Onsager's bound for 88 ions in an anisotropic harmonic trap

88 classical point ions move in three dimensions: 50 of kind A (charge q = 1), 30 of kind B (charge q = 2) and 8 of kind C (charge q = 4). A pair at distance r has the energy qq′/r, and the trap gives each particle q(x² + 4y² + 9z²)/2. Enclose the lowest energy E₀.

Bounds are rounded outwards (lower ones down, upper ones up), and the balanced spring constants down. Gaps come from the printed bounds.

Onsager's idea is to smear each charge over a ball of radius a. By Newton's theorem that can only lower the repulsions, and it adds the self-energy 3q²/(5a). The result is a charged fluid, whose energy is convex in its density, so it can't lie below the fluid's equilibrium.

The fluid. A uniform ellipsoid with charge Q = 142 cancels the trap if its semi-axes have the product 3Q/14 = 213/7 and its depolarizing factors are 1/14, 2/7 and 9/14. The semi-axes X, Y, Z = 7.90959, 2.88014, 1.33572 balance spring constants of 0.99999, 3.99997, 8.99998, just below the true ones, which keeps the bound valid. Its energy is 0.9Q² R_F(X², Y², Z²) = 18147.6 × 0.2624397 ≈ 4762.65, with Carlson's elliptic integral.

Smearing also raises a particle's trap energy by (7/5)qa². The two costs are least at a³ = (3/14)q, when the ball has the fluid's density, and then total 0.9q²/a. The table uses the unrounded a.
kind | a | cost each | cost in all
A | 0.5984 | 1.50399 | 75.20
B | 0.7539 | 4.77487 | 143.25
C | 0.9499 | 15.15926 | 121.27
Subtracting 339.72 gives E₀ ≥ 4422.93.

The best of 300 numerical descents gives 4422.93 ≤ E₀ ≤ 4427.56. Smearing adds 16.18 to each of its second moments Σqx², which the table compares with the fluid's.
axis | fluid's edge | farthest particle | fluid's moment | crystal's | smeared crystal's
x | 7.91 | 7.15 | 1777 | 1762 | 1778
y | 2.88 | 2.45 | 235.6 | 219.9 | 236.1
z | 1.34 | 0.96 | 50.67 | 34.44 | 50.62

Overlapping balls account for 14.3% of the gap (uncertified, from unrounded values): 72 AA pairs within 1.20, the closest at 0.92 (2.2%); 114 AB pairs within 1.35, the closest at 1.05 (5.0%); 37 AC pairs within 1.55, the closest at 1.31 (1.5%); 50 BB pairs within 1.51, the closest at 1.21 (2.6%); 20 BC pairs within 1.70, the closest at 1.39 (2.3%) and 3 CC pairs within 1.90, the closest at 1.59 (0.7%). The rest is the smeared crystal's energy above the fluid's. Relative to the correlation energy, 335.1, by which the crystal undercuts the 4762.65 of the fluid, the gap is 1.4%. Other shapes, each at its best size, do no better:
smearing | lower bound | gap
hollow spheres | 4405.9 | 6.5%
Gaussian clouds | 4411.4 | 4.8%
balls of one radius, 0.766 | 4412.5 | 4.5%

By the virial theorem the trap holds a third of E₀, so in any ground state its energy is between 1474.31 and 1475.86.